Carrying a lower bound's operators from one geometry to the next: 4 electrons in 6 orbitals of dimethylzinc with its C1–Zn and Zn–C3 bonds stretched to 4.70 Å

Dimethylzinc (C₂H₆Zn, SMILES C[Zn]C, with its heavy atoms numbered from the left), with its C1–Zn and Zn–C3 bonds stretched from 2.04 to 4.70 Å. Its heavy atoms lie along y. We keep 4 electrons in 6 localized RHF/def2-SVP orbitals, and freeze the other 44. Filled in the mean field: 1 = s(Zn), 2 = sp(C1) − sp(C3). Empty: 3 = py(C1) − py(C3), 4 = px(Zn), 5 = pz(Zn), 6 = py(Zn).

Let a_p and b_p remove an up and a down electron from orbital p, and E_pq = a_p†a_q + b_p†b_q. Then H = Σ h_pq E_pq + ½ Σ (pq|rs) (E_pq E_rs − δ_qr E_ps) is defined by these rounded integrals, with h_pq = h_qp and (pq|rs) = (qp|rs) = (rs|pq). Any others are set to zero. That can drop small repulsion integrals. With that and the rounding, this H is only a model of the active space. Energies are in millihartree.
h11 = −827, h22 = −721, h33 = −703, h44 = −606, h55 = −606, h66 = −611, h13 = −17, h26 = 2
(11|11) = 288, (11|22) = 132, (11|33) = 139, (11|44) = 308, (11|55) = 308, (11|66) = 301, (22|22) = 286, (22|33) = 300, (22|44) = 120, (22|55) = 120, (22|66) = 137, (33|33) = 323, (33|44) = 129, (33|55) = 129, (33|66) = 145, (44|44) = 363, (44|55) = 318, (44|66) = 309, (55|55) = 363, (55|66) = 309, (66|66) = 342
(12|12) = 14, (13|13) = 19, (14|14) = 68, (15|15) = 68, (16|16) = 66, (23|23) = 226, (26|26) = 6, (34|34) = 4, (35|35) = 4, (36|36) = 12, (45|45) = 23, (46|46) = 21, (56|56) = 21
(11|13) = 39, (11|26) = 15, (22|13) = −38, (22|26) = −22, (33|13) = −40, (33|26) = −26, (44|13) = 47, (44|26) = 17, (55|13) = 47, (55|26) = 17, (66|13) = 41, (66|26) = 18
(12|16) = 10, (12|23) = −54, (12|36) = 11, (13|26) = 9, (14|34) = 17, (15|35) = 17, (16|23) = −13, (16|36) = 17, (23|36) = −41, (24|46) = 2, (25|56) = 2

E₀ is the lowest energy of this finite-basis H for 4 electrons with total spin 0. ⟨H⟩ is linear in the moments γ_pq = ⟨E_pq⟩ and Γ(pq|rs) = ⟨E_pq E_rs⟩ − δ_qr γ_ps, the spin-free one- and two-electron reduced density matrices (RDMs). As H is real, we can take the state to be real, with γ_pq = γ_qp and Γ(pq|rs) = Γ(rs|pq) = Γ(qp|sr). Minimizing ⟨H⟩ over all values of the moments that meet a chosen set of necessary conditions is a semidefinite program, and gives a lower bound (the variational 2-RDM method, or bootstrap).

Our operators are the excitations E_pq, the triplet excitations M_pq = √6 b_p†a_q, the singlet pairs S_pq = b_q a_p + b_p a_q, the triplet pairs T_pq = √6 a_q a_p, the hole pairs S† and T†, and c_p = √2 a_p and c†. The square roots only clear fractions. Averaging a state over all directions of its spin leaves γ and Γ unchanged, so we always do so, for trial states too. Then γ and Γ determine the averages of our operators' products. Normal ordering gives
⟨E_pq†E_rs⟩ = δ_pr γ_qs + Γ(qp|rs)
⟨M_pq†M_rs⟩ = 3δ_pr γ_qs − Γ(qp|rs) − 2Γ(qs|rp)
⟨S_pq†S_rs⟩ = Γ(pr|qs) + Γ(ps|qr)
⟨T_pq†T_rs⟩ = Γ(pr|qs) − Γ(ps|qr)
For holes, add 2δ_pq w_rs + 2δ_rs w_pq − δ_ps w_rq − δ_rq w_ps to each Γ(pq|rs), where w = δ − γ.

The N-representability conditions that we impose are:
- Sum rules, two for the number of electrons and one for the total spin: Σ γ_pp = 4, Σ_r Γ(pq|rr) = 3γ_pq and Σ_r Γ(pr|rq) = 0.
- Box bounds: 0 ≤ γ_pp ≤ 2, 0 ≤ Γ(pp|qq) ≤ 4, and any other γ is within ±1 and Γ within ±2.
- ⟨A†A⟩ ≥ 0 for each single operator A above.
- The square O†O has ⟨O†O⟩ ≥ 0 for every real combination O of the operators in a chosen basis, so that their moment matrix ⟨A†B⟩ is positive semidefinite. It has a block for each type of operator, and the constant 1 counts as type E. Complete blocks give the P (S, T), Q (S†, T†) and G (E, M) conditions.

This H is small enough to diagonalize, so we do that first. To make a trial state, we take the main kets of the exact lowest state, and optimize and round their amplitudes. This trial state, which we don't normalize, gives an upper bound. In its kets, pq creates the singlet pair a_p†b_q† + a_q†b_p†, and pp creates a_p†b_p†.
ψ = 100|11 22⟩ − 87|11 33⟩ + 16|13 22⟩ − 13|22 44⟩ − 13|22 55⟩ − 12|22 66⟩ + 10|33 44⟩ + 10|33 55⟩ + 10|33 66⟩ − 7|11 26⟩ − 3|13 44⟩ − 3|13 55⟩ + 3|22 33⟩ − 2|13 26⟩ − 2|13 66⟩
Its energy is U ≈ −2245.338, and its correlation energy, counted from its first ket, is 223. The orbitals hold 1.89, 1.16, 0.86, 0.03, 0.03 and 0.03 electrons. By the gap we mean U minus the lower bound, and by a gain or loss a rise or fall of the lower bound. We also solve with complete blocks beforehand, and use that bound and E₀ to judge our progress and decide when to stop.

We start from 72 operators, and add 15 by a quick search that, after each solve, takes the candidate with the highest estimated gain per operator. That gives this basis:
Complete blocks: M, S†, T†
Block E: E16, E23, E32, E36, E61
Block S: S11, S13, S22, S26, S33, S44, S55, S66
Block T: T12, T23
The bound is then −2254.32.

At each step we look for single operators or small groups that would rule out the current minimizer, and shortlist them, mainly by cheap estimates that use ψ. We try each candidate by solving again, and keep the one that raises the bound most per operator. Those that we show or work through are picked afterwards: the winner, and a sample that favours large gains and violations. Choices are made before rounding, and ties or very near ties are broken arbitrarily. Gains, losses and computed bounds follow from the rounded gaps, so a very small gain or loss shows as zero. Moments, matrix entries, weights and other diagnostics are each rounded from unrounded values, so they can disagree in the last digits, or show as zero when small. Numbers are computed in floating point unless they are called proved. Proved bounds are rounded outwards, and the windows between them come from the printed numbers, as do percentages. By the minimizer we mean the optimal moments, taken near their analytic centre if they aren't unique.

In tables, O combines the new operators, and perhaps some already in the basis, so that its square has a negative average at the minimizer.

Steps 1 to 10, showing only what we keep:
step | gap | add | O | ⟨O†O⟩ | in ψ | gain
1 | 8.98 | E21 | E16 − 0.4 E23 − 0.4 E32 + 0.16 E61 + 0.1 E21 | −0.013 | 0.010 | 0.60
2 | 8.38 | S16, S23 | S16 + 0.6 S23 | −0.029 | 0.0013 | 0.92
3 | 7.46 | S36 | S36 − 0.9 S23 | −0.093 | 0.040 | 0.65
4 | 6.81 | S12 | S23 − 0.8 S36 − 0.2 S12 | −0.038 | 0.0068 | 1.27
5 | 5.54 | E12 | E16 + 0.6 E12 + 0.1 E61 | −0.043 | 0.026 | 1.29
6 | 4.25 | T16 | T16 + 0.1 T12 | −0.014 | 0.0046 | 0.26
7 | 3.99 | E63 | E16 − 0.27 E23 − 0.24 E32 + 0.2 E12 + 0.13 E61 + 0.1 E63 | −0.0025 | 0.0069 | 0.30
8 | 3.69 | T36 | T16 + T23 + 0.4 T36 + 0.23 T12 | −0.018 | 0.0016 | 0.17
9 | 3.52 | S15, S35 | S15 + 0.8 S35 | −0.051 | 0.0032 | 0.31
10 | 3.21 | S14, S34 | S14 + 0.8 S34 | −0.092 | 0.0032 | 1.71

With 13 operators added, the gap is 1.498. We stop here, and accept this gap against the 0.773 that complete blocks would leave. We try removing each operator in turn, and drop 47 that add little. We keep these, with a gap of 1.578:
Block E: E12, E16, E21, E23, E32, E36, E61, E63
Block M: M11, M12, M16, M22, M23, M26, M33, M61, M62, M66
Block S: all but S24, S25, S45, S46 and S56
Block S†: all but S14†, S15†, S24†, S25†, S34†, S35†, S45†, S46† and S56†
Block T: T12, T16, T23, T36
Block T†: T12†, T23†, T36†

The dual solution is a certificate: it writes ⟨H⟩ as the bound plus nonnegative terms, such as weighted squares. A term's slack is its value in ψ, so the slacks add up to the gap and show where the bound, or ψ, falls short. In a tight certificate, an operator's square can therefore have a large weight only if the operator nearly annihilates ψ. A certificate's split into squares isn't unique, so squares that we quote in different places can come from different splits.

The sum-of-squares certificate for the conditions that we chose, rounded to rational numbers and verified in exact arithmetic, proves E₀ ≥ −2246.916. These are some of its main squares:
weight | operator | slack
91 | S44 + 0.14 S11 + 0.07 S13 + 0.06 S55 + … | 0.10
77 | E16 − 0.26 E23 + 0.25 E36 + 0.22 E12 + … | 0.18
45 | S33 + 0.84 S22 − 0.35 S13 − 0.32 S26 + … | 0.08
21 | S22† + 0.79 S33† − 0.57 S13† − 0.19 S26† + … | 0.10
To see why S44 and S11 go together, note that S44|22 44⟩ = S11|11 22⟩. These kets have amplitudes −13 and 100 in ψ, so they cancel in S44 + 0.13 S11. Its square averages to 0.0045 in ψ, against 0.060 for S44 alone.
Since E16 takes an electron from the nearly empty py(Zn), it nearly annihilates ψ, and its square averages to only 0.026 there.
Note that S33|11 33⟩ = S22|11 22⟩. These kets have amplitudes −87 and 100 in ψ, so they cancel in S33 + 0.87 S22. Its square averages to 0.086 in ψ, against 1.7 for S33 alone.

With the trial state, we have proved −2246.916 ≤ E₀ ≤ −2245.337, a window of 1.579, or 0.71% of ψ's correlation energy. Our earlier diagonalization gave E₀ ≈ −2245.966, so the lower bound is off by 0.950 and the upper by 0.629.

The next geometry: 4 electrons in 6 orbitals of dimethylzinc with its C1–Zn and Zn–C3 bonds stretched to 2.75 Å. The orbitals are now 1 = σ(Zn–C3), 2 = σ(C1–Zn), 3 = σ*(C1–Zn–C3), 4 = px(Zn), 5 = pz(Zn), 6 = σ*′(C1–Zn–C3). We number each geometry's orbitals to match the last as well as we can, by their names, integrals and mean-field density, and carry each operator over by those numbers. H now has these integrals:
h11 = −1103, h22 = −1103, h33 = −914, h44 = −782, h55 = −782, h66 = −704, h12 = −15, h13 = −2, h16 = 10, h23 = −2, h26 = −10
(11|11) = 428, (11|22) = 164, (11|33) = 287, (11|44) = 251, (11|55) = 251, (11|66) = 293, (22|22) = 428, (22|33) = 287, (22|44) = 251, (22|55) = 251, (22|66) = 293, (33|33) = 295, (33|44) = 259, (33|55) = 259, (33|66) = 292, (44|44) = 348, (44|55) = 307, (44|66) = 268, (55|55) = 348, (55|66) = 268, (66|66) = 303
(12|12) = 7, (13|13) = 79, (14|14) = 21, (15|15) = 21, (16|16) = 51, (23|23) = 79, (24|24) = 21, (25|25) = 21, (26|26) = 51, (34|34) = 36, (35|35) = 36, (36|36) = 95, (45|45) = 21, (46|46) = 15, (56|56) = 15
(11|12) = −9, (11|13) = 82, (11|16) = −17, (11|23) = −47, (11|36) = −105, (22|12) = −9, (22|13) = −47, (22|23) = 82, (22|26) = 17, (22|36) = 105, (33|12) = −6, (33|13) = 15, (33|16) = −16, (33|23) = 15, (33|26) = 16, (44|12) = 19, (44|13) = −42, (44|16) = 32, (44|23) = −42, (44|26) = −32, (55|12) = 19, (55|13) = −42, (55|16) = 32, (55|23) = −42, (55|26) = −32
(12|13) = −15, (12|16) = 12, (12|23) = −15, (12|26) = −12, (13|16) = −49, (13|23) = −11, (13|26) = 8, (13|36) = −55, (14|24) = 15, (14|34) = −25, (14|46) = 7, (15|25) = 15, (15|35) = −25, (15|56) = 7, (16|23) = −8, (16|26) = −8, (16|36) = 10, (23|26) = 49, (23|36) = 55, (24|34) = −25, (24|46) = −7, (25|35) = −25, (25|56) = −7, (26|36) = 10

As before, we first diagonalize H, solve with complete blocks, and make a trial state:
ψ = 200|11 22⟩ − 35|11 33⟩ − 35|22 33⟩ − 20|12 33⟩ − 17|11 36⟩ + 17|22 36⟩ − 10|11 66⟩ − 10|22 66⟩ − 9|11 23⟩ − 9|13 22⟩ + 7|12 44⟩ + 7|12 55⟩ + 7|33 66⟩ + 4|11 26⟩ − 4|11 44⟩ − 4|11 55⟩ − 4|16 22⟩ − 4|22 55⟩ − 3|13 26⟩ + 3|16 23⟩ − 3|22 44⟩ + 3|33 44⟩ + 3|33 55⟩ + 2|13 44⟩ + 2|13 55⟩ − 2|16 33⟩ + 2|23 44⟩ + 2|23 55⟩ + 2|26 33⟩ + |16 44⟩
Its energy is U ≈ −2971.450, and its correlation energy, counted from its first ket, is 57. The orbitals hold 1.88, 1.88, 0.18, 0.01, 0.01 and 0.04 electrons.

With the same 53 operators, the bound is −3409 and the gap is 438. This is what removing some of them would lose, for the last H and for this one:
operator | loss before | loss now
S12 | 1.49 | 16
S15 | 50.2 | 30
S22 | 2.43 | 35
S35 | 50.2 | 30
S33† | 1.397 | 19
T16 | 0.346 | 1
T36† | 0.349 | 1

Step 1. The gap is 438. We try 30 candidates, and show 12.
Terms with most slack, taking at most one from each block: 112(2 − Γ(11|36)) has 217; 46(2 + Γ(22|36)) has 89.
(a) The minimizer has Γ(11|36) = 2 (0.07 in ψ; coefficient −210 in ⟨H⟩, counting every term with this moment) and Γ(13|61) = −1.96 (−0.02 in ψ; coefficient −98 in ⟨H⟩). For A = T13† and B = T16†,
⟨A†A⟩ = 6 − 3γ11 − 3γ33 + Γ(11|33) − Γ(13|31) = 0.11
⟨A†B⟩ = −3γ36 + Γ(11|36) − Γ(13|61) = 5.39, ⟨B†B⟩ = 6 − 3γ11 − 3γ66 + Γ(11|66) − Γ(16|61) = 0.68
So O = A − 0.9B has ⟨O†O⟩ = −9.0, against 0.15 in ψ.
Adding T13† and T16† would constrain Γ(11|36), whose box-bound term has slack 217. They gain 240, and separately they gain 3 and 1.
(b) The minimizer has Γ(11|36) = 2 (0.07 in ψ; coefficient −210 in ⟨H⟩), Γ(13|61) = −1.96 (−0.02 in ψ; coefficient −98 in ⟨H⟩), Γ(11|33) = 0.54, Γ(11|66) = 0.19, Γ(13|31) = 0.12 and Γ(16|61) = 0.17. For O = T13 − T16,
⟨O†O⟩ = [Γ(11|33) − Γ(13|31)] + [Γ(11|66) − Γ(16|61)] − 2[Γ(11|36) − Γ(13|61)] = 0.42 + 0.02 − 7.92 = −7.48, against 0.14 in ψ.
Adding T13 would constrain Γ(11|36), whose box-bound term has slack 217. It gains 209.
(c) The minimizer has γ36 = −0.48 (0.00 in ψ; coefficient 0 in ⟨H⟩), γ33 = 0.64 and γ66 = 0.32. For O = M13 + M16,
⟨O†O⟩ = [3γ33 − 2Γ(11|33) − Γ(13|31)] + [3γ66 − 2Γ(11|66) − Γ(16|61)] + 2[3γ36 − 2Γ(11|36) − Γ(13|61)] = 0.72 + 0.41 − 6.96 = −5.83, against 0.11 in ψ.
Adding M13 would constrain Γ(11|36), whose box-bound term has slack 217. It gains 137.
Gains from other candidates: E11 → 175; E11 and E22 → 414; E22 → 123; E26 → 118; E44 → 0; M31 → 8; T26 → 181; T13† → 3; T26† → 117.
We keep T13, which takes a triplet pair from σ(Zn–C3) and σ*(C1–Zn–C3). The new certificate has T13 in the square of T16 − 0.6 T13 + 0.14 T36 + 0.05 T23 + …, with weight 47, and its cross terms with T13 supply −56 of the coefficient −210 of Γ(11|36) in ⟨H⟩.

Step 2. The gap is 229.1. We try 26 candidates, and show 9.
Terms with most slack: 48(2 + Γ(22|36)) has 93; the square of S16 + 0.93 S13 + 0.91 S26 + 0.89 S11 + … with weight 11 has 42; the square of S23† − 0.73 S13† + 0.66 S16† − 0.54 S11† + … with weight 46 has 26.
add | O | ⟨O†O⟩ | in ψ | gain
E11 | E16 − 0.5 E12 + 0.4 E11 − 0.4 E32 − 0.4 E63 | −0.33 | 0.85 | 6.5
E22 | E36 + 0.9 E22 + 0.8 E63 | −4.5 | 3.1 | 126.1
E44 | E44 + 0.9 E16 − 0.5 E32 | −1.6 | 0.41 | 0.0
M32 | M12 − 0.5 M32 + 0.5 M62 | −0.44 | 2.9 | 15.0
M36 | M36 + 0.8 M22 | −2.1 | 0.12 | 132.9
M63 | M63 + 0.9 M22 + 0.8 M66 | −2.5 | 0.61 | 99.0
S46 | S34 + S46 | −1.4 | <0.01 | 0.0
T26 | T26 + 0.9 T23 | −6.6 | 0.11 | 185.0
T26† | T23† + 0.9 T26† | −3.8 | 0.15 | 116.4
We keep T26, which takes a triplet pair from σ(C1–Zn) and σ*′(C1–Zn–C3).

Step 3. The gap is 44.1. We try 30 candidates, and show 12.
(a) The minimizer has Γ(16|22) = 0.31 (−0.09 in ψ; coefficient 0 in ⟨H⟩), γ11 = 1.38 (1.88 in ψ), γ16 = −0.29 (−0.04 in ψ; coefficient 20 in ⟨H⟩), γ66 = 0.21, Γ(11|22) = 2.33, Γ(12|21) = −0.69, Γ(12|26) = −0.23, Γ(22|66) = 0.27 and Γ(26|62) = −0.10. For O = M21 + M26,
⟨O†O⟩ = [3γ11 − 2Γ(11|22) − Γ(12|21)] + [3γ66 − 2Γ(22|66) − Γ(26|62)] + 2[3γ16 − Γ(12|26) − 2Γ(16|22)] = 0.17 + 0.19 − 2.52 = −2.16, against 0.34 in ψ.
Adding M21 gains 17.9.
(b) The minimizer has Γ(11|11) = 0.84 (1.85 in ψ) and Γ(16|22) = 0.31 (−0.09 in ψ; coefficient 0 in ⟨H⟩). For A = E16, B = E11 and C = E22,
⟨A†A⟩ = γ66 + Γ(16|61) = 0.24
⟨A†B⟩ = γ16 + Γ(11|16) = −0.58, ⟨B†B⟩ = γ11 + Γ(11|11) = 2.21
⟨A†C⟩ = Γ(16|22) = 0.31, ⟨B†C⟩ = Γ(11|22) = 2.33, ⟨C†C⟩ = γ22 + Γ(22|22) = 2.63
So O = A + 0.9B − 0.7C has ⟨O†O⟩ = −1.1, against 0.37 in ψ.
Adding E11 and E22 gains 29.2, and separately they gain 4.2 and 4.3.
Gains from other candidates: E22 → 4.3; M13 → 10.8; M14 and M64 → 0.0; S24 → 0.0; S25 → 0.0; S46 → 0.0; T14 and T46 → 0.0; T15 and T56 → 0.0; T13† → 1.1; T26† → 12.5.
We keep M21, which moves an electron from σ(Zn–C3) to σ(C1–Zn) and flips its spin.

Steps 4 to 8, showing only what we keep:
step | gap | add | O | ⟨O†O⟩ | in ψ | gain
4 | 26.18 | M13 | M16 + 0.8 M13 | −0.63 | 0.055 | 6.32
5 | 19.86 | E11, E22, E26 | E36 − 0.7 E11 + 0.7 E22 − 0.5 E26 | −0.39 | 0.058 | 9.61
6 | 10.25 | E31 | E26 − 0.4 E23 + 0.2 E31 | −0.039 | 0.032 | 2.20
7 | 8.05 | E13 | E13 − 0.8 E23 + 0.3 E31 − 0.3 E63 − 0.2 E32 | −0.044 | 0.036 | 1.58
8 | 6.47 | M32 | M26 + 0.5 M23 + 0.2 M21 − 0.2 M32 − 0.1 M62 | −0.030 | 0.032 | 1.14

With 10 operators added, the gap is 5.33. We stop here, and accept this gap against the 3.07 that complete blocks would leave. We try removing each operator in turn, and drop T36, T12†, T23† and T36†, which add little. The gap is then 5.39.

The sum-of-squares certificate for the conditions that we chose, rounded to rational numbers and verified in exact arithmetic, proves E₀ ≥ −2976.84. These are some of its main squares:
weight | operator | slack
55 | S23† + 0.68 S22† + 0.34 S26† − 0.31 S12† + … | 0.4
51 | S11† + 0.7 S13† − 0.33 S12† − 0.32 S16† + … | 0.2
38 | E36 + 0.83 E22 − 0.82 E11 − 0.71 E26 + … | 0.8
37 | M22 + 0.87 M33 + 0.85 M66 + 0.84 M11 + … | 0.3
Since S23† puts an electron into the nearly full σ(C1–Zn), it nearly annihilates ψ, and its square averages to only 0.035 there.

With the trial state, we have proved −2976.84 ≤ E₀ ≤ −2971.44, a window of 5.40, or 9.5% of ψ's correlation energy. Our earlier diagonalization gave E₀ ≈ −2972.09, so the lower bound is off by 4.75 and the upper by 0.65.

The next geometry: two Zn–C σ bonds and two empty orbitals of dimethylzinc with its C1–Zn and Zn–C3 bonds stretched to 2.35 Å. The orbitals are now 1 = σ(Zn–C3), 2 = σ(C1–Zn), 3 = σ*(Zn–C3), 4 = px(Zn), 5 = pz(Zn), 6 = σ*(C1–Zn). H now has these integrals:
h11 = −1248, h22 = −1248, h33 = −803, h44 = −843, h55 = −843, h66 = −803, h12 = −19, h13 = 19, h16 = 5, h23 = −5, h26 = −19, h36 = 142
(11|11) = 483, (11|22) = 180, (11|33) = 428, (11|44) = 270, (11|55) = 270, (11|66) = 199, (22|22) = 483, (22|33) = 199, (22|44) = 270, (22|55) = 270, (22|66) = 428, (33|33) = 407, (33|44) = 275, (33|55) = 275, (33|66) = 212, (44|44) = 344, (44|55) = 303, (44|66) = 275, (55|55) = 344, (55|66) = 275, (66|66) = 407
(13|13) = 109, (14|14) = 21, (15|15) = 21, (16|16) = 12, (23|23) = 12, (24|24) = 21, (25|25) = 21, (26|26) = 109, (34|34) = 28, (35|35) = 28, (45|45) = 20, (46|46) = 28, (56|56) = 28
(11|12) = −8, (11|13) = −78, (11|16) = 42, (11|23) = 31, (11|26) = −30, (22|12) = −8, (22|13) = 30, (22|16) = −31, (22|23) = −42, (22|26) = 78, (33|13) = −68, (33|16) = 27, (33|23) = 26, (33|26) = −30, (44|12) = 12, (44|13) = 43, (44|16) = −5, (44|23) = 5, (44|26) = −43, (55|12) = 12, (55|13) = 43, (55|16) = −5, (55|23) = 5, (55|26) = −43, (66|13) = 30, (66|16) = −26, (66|23) = −27, (66|26) = 68
(12|13) = 14, (12|26) = −14, (13|16) = −12, (13|23) = −8, (13|26) = −7, (14|24) = 13, (14|34) = 23, (14|46) = −13, (15|25) = 13, (15|35) = 23, (15|56) = −13, (16|23) = 7, (16|26) = −8, (23|26) = −12, (24|34) = 13, (24|46) = −23, (25|35) = 13, (25|56) = −23, (34|46) = −12, (35|56) = −12

As before, we first diagonalize H, solve with complete blocks, and make a trial state:
ψ = 200|11 22⟩ − 27|11 66⟩ − 27|22 33⟩ + 7|11 36⟩ + 7|22 36⟩ − 5|16 23⟩ − 4|12 33⟩ + 4|12 44⟩ + 4|12 55⟩ − 4|12 66⟩ + 3|11 23⟩ − 3|11 33⟩ − 3|11 44⟩ − 3|11 55⟩ − 3|16 22⟩ − 3|22 44⟩ − 3|22 55⟩ − 3|22 66⟩ + 3|33 66⟩ − 2|13 26⟩ − |11 26⟩ + |13 22⟩ − |16 33⟩ + |16 44⟩ + |16 55⟩ − |23 44⟩ − |23 55⟩ + |23 66⟩
Its energy is U ≈ −3341.056, and its correlation energy, counted from its first ket, is 35. The orbitals hold 1.95, 1.95, 0.04, 0.00, 0.00 and 0.04 electrons, each rounded separately.

With the same 59 operators, the bound is −3348.86 and the gap is 7.80. This is what removing some of them would lose, for the last H and for this one:
operator | loss before | loss now
E31 | 2.49 | 3.00
M12 | 0.30 | 0.43
M21 | 0.27 | 0.23
M32 | 1.15 | 0.16
M62 | 1.24 | 0.92
S11 | 9.65 | 9.88
S23 | 24.6 | 11.18
S26 | 8.76 | 28.8
S23† | 11.22 | 1.78
T23 | 0.37 | 1.83

Step 1. The gap is 7.80. We try 22 candidates, and show 10.
Terms with most slack: the square of E16 + 0.74 E23 + 0.53 E11 − 0.53 E22 + … with weight 32 has 2.3; the square of M66 + 0.92 M11 + 0.81 M33 + 0.7 M22 + … with weight 17 has 0.6; the square of S44 + S55 − 0.27 S36 + 0.2 S33 + … with weight 52 has 0.6.
(a) The minimizer has Γ(23|55) = −0.011 (0.000 in ψ; coefficient 10 in ⟨H⟩). For A = S25 and B = S35,
⟨A†A⟩ = Γ(22|55) + Γ(25|52) = 0.002
⟨A†B⟩ = Γ(23|55) + Γ(25|53) = −0.009, ⟨B†B⟩ = Γ(33|55) + Γ(35|53) = 0.002
So O = A + B has ⟨O†O⟩ = −0.014, against 0.0016 in ψ.
Adding S25 gains 0.00.
(b) The minimizer has Γ(33|66) = 0.07 (0.01 in ψ) and Γ(22|22) = 1.90 (1.95 in ψ). For A = E11, B = E22, C = E66 and D = E33,
⟨A†A⟩ = γ11 + Γ(11|11) = 3.829
⟨A†B⟩ = Γ(11|22) = 3.778, ⟨B†B⟩ = γ22 + Γ(22|22) = 3.817
⟨A†C⟩ = Γ(11|66) = 0.084, ⟨B†C⟩ = Γ(22|66) = 0.006, ⟨C†C⟩ = γ66 + Γ(66|66) = 0.123
⟨A†D⟩ = Γ(11|33) = 0.008, ⟨B†D⟩ = Γ(22|33) = 0.072, ⟨C†D⟩ = Γ(33|66) = 0.069, ⟨D†D⟩ = γ33 + Γ(33|33) = 0.115
So O = A − B − C + 0.9D has ⟨O†O⟩ = −0.089, against 0.039 in ψ.
Adding E33 and E66 gains 3.61, and separately they gain 0.84 and 1.64.
(c) The minimizer has Γ(23|66) = 0.033 (0.001 in ψ; coefficient −54 in ⟨H⟩), Γ(26|63) = −0.024 (−0.001 in ψ; coefficient 0 in ⟨H⟩), Γ(22|66) = 0.006, Γ(26|62) = 0.000, Γ(33|66) = 0.07 and Γ(36|63) = −0.03. For O = T26 − 0.5 T36,
⟨O†O⟩ = [Γ(22|66) − Γ(26|62)] + 0.25[Γ(33|66) − Γ(36|63)] − [Γ(23|66) − Γ(26|63)] = 0.006 + 0.025 − 0.057 = −0.026, against 0.014 in ψ.
Adding T36 gains 0.79.
Gains from other candidates: E44 → 0.00; E55 → 0.00; E62 → 1.66; E66 → 1.64; M36 → 1.08; M63 → 0.73; T12†, T23† and T26† → 0.65.
We keep E33 and E66. The sum E11 + E33 counts the electrons in σ(Zn–C3) and σ*(Zn–C3) together, and that number fluctuates much less than its parts: its variance is 0.012 in ψ, against 0.080 for E33 alone. The new certificate has E33 in the square of E11 − E22 − 0.99 E66 + 0.89 E33 + …, with weight 32.

Step 2. The gap is 4.19. We try 20 candidates, and show 10.
Terms with most slack: the square of E13 − 0.6 E22 + 0.6 E11 + 0.6 E16 + … with weight 47 has 0.9; the square of S44 + S55 + 0.17 S33 − 0.15 S16 + … with weight 60 has 0.5; the square of M26 − 0.74 M66 − 0.69 M11 − 0.27 M22 + … with weight 29 has 0.40.
The off-diagonal moments that lower the minimizer's energy most, relative to ψ, are Γ(13|26) = 0.18 (0.01 in ψ; coefficient −14 in ⟨H⟩), Γ(16|23) = −0.18 (−0.08 in ψ; coefficient 14 in ⟨H⟩) and Γ(26|26) = −0.273 (−0.261 in ψ; coefficient 109 in ⟨H⟩).
add | O | ⟨O†O⟩ | in ψ | gain
E44 | E16 + 0.24 E13 − 0.2 E44 − 0.1 E36 + 0.09 E32 + 0.01 E11 | −0.00026 | 0.0085 | 0.00
E62 | E13 − E26 + 0.2 E31 − 0.2 E62 | −0.077 | 0.016 | 1.45
M31 | M13 + 0.8 M26 − 0.16 M31 − 0.14 M62 + 0.05 M61 | −0.032 | 0.017 | 0.50
M44 | M44 − 0.1 M12 − 0.1 M21 | −0.00046 | 0.0017 | 0.05
S24 | S24 + 0.8 S14 | −0.0016 | 0.00020 | 0.00
S25 | S25 + 0.8 S15 | −0.0016 | 0.00020 | 0.00
T14, T24, T46 | T14 − T24 + 0.4 T46 | −0.0050 | 0.015 | 0.00
T34, T46 | T34 − T46 | −0.0032 | 0.00029 | 0.00
T35, T56 | T35 − T56 | −0.0032 | 0.00029 | 0.00
T36 | T13 − 0.3 T23 − 0.3 T36 + 0.2 T16 | −0.0014 | 0.0043 | 0.02
We keep E62, which moves an electron from σ(C1–Zn) to σ*(C1–Zn). Note that E26|11 66⟩ = E62|11 22⟩. These kets have amplitudes −27 and 200 in ψ, so they cancel in E26 + 0.14 E62. Its square averages to 0.0036 in ψ, against 0.039 for E26 alone. The new certificate has E62 in the square of E26 − 0.28 E16 − 0.23 E13 + 0.14 E62 + …, with weight 143, and its cross terms with E62 supply 41 of the coefficient 109 of Γ(26|26) in ⟨H⟩.

With 3 operators added, the gap is 2.743. We stop here, and accept this gap against the 1.722 that complete blocks would leave. We try removing each operator in turn, and drop M16, M23 and M61, which add little. The gap is then 2.803.

The sum-of-squares certificate for the conditions that we chose, rounded to rational numbers and verified in exact arithmetic, proves E₀ ≥ −3343.859. These are some of its main squares:
weight | operator | slack
165 | E13 + 0.19 E16 − 0.18 E23 − 0.15 E26 + … | 0.10
153 | E26 + 0.17 E23 − 0.17 E16 + 0.14 E62 + … | 0.10
59 | S11† − 0.55 S13† + 0.35 S16† + 0.17 S23† + … | 0.16
34 | E22 − E11 − 0.97 E33 + 0.97 E66 + … | 0.35
The sum E22 + E66 counts the electrons in σ(C1–Zn) and σ*(C1–Zn) together, and that number fluctuates much less than its parts: its variance is 0.012 in ψ, against 0.086 for E22 alone.

With the trial state, we have proved −3343.859 ≤ E₀ ≤ −3341.055, a window of 2.804, or 8.0% of ψ's correlation energy. Our earlier diagonalization gave E₀ ≈ −3341.249, so the lower bound is off by 2.610 and the upper by 0.194.

Here is a summary, with the gap that each H has if we give it the final basis, or complete blocks:
C1–Zn in Å | gap at first | added | dropped | kept | gap then | with the final basis | with complete blocks
4.7 | 8.98 | 13 | 47 | 53 | 1.578 | 2.464 | 0.773
2.75 | 438 | 10 | 4 | 59 | 5.39 | 11.27 | 3.07
2.35 | 7.80 | 3 | 3 | 59 | 2.803 | 2.803 | 1.722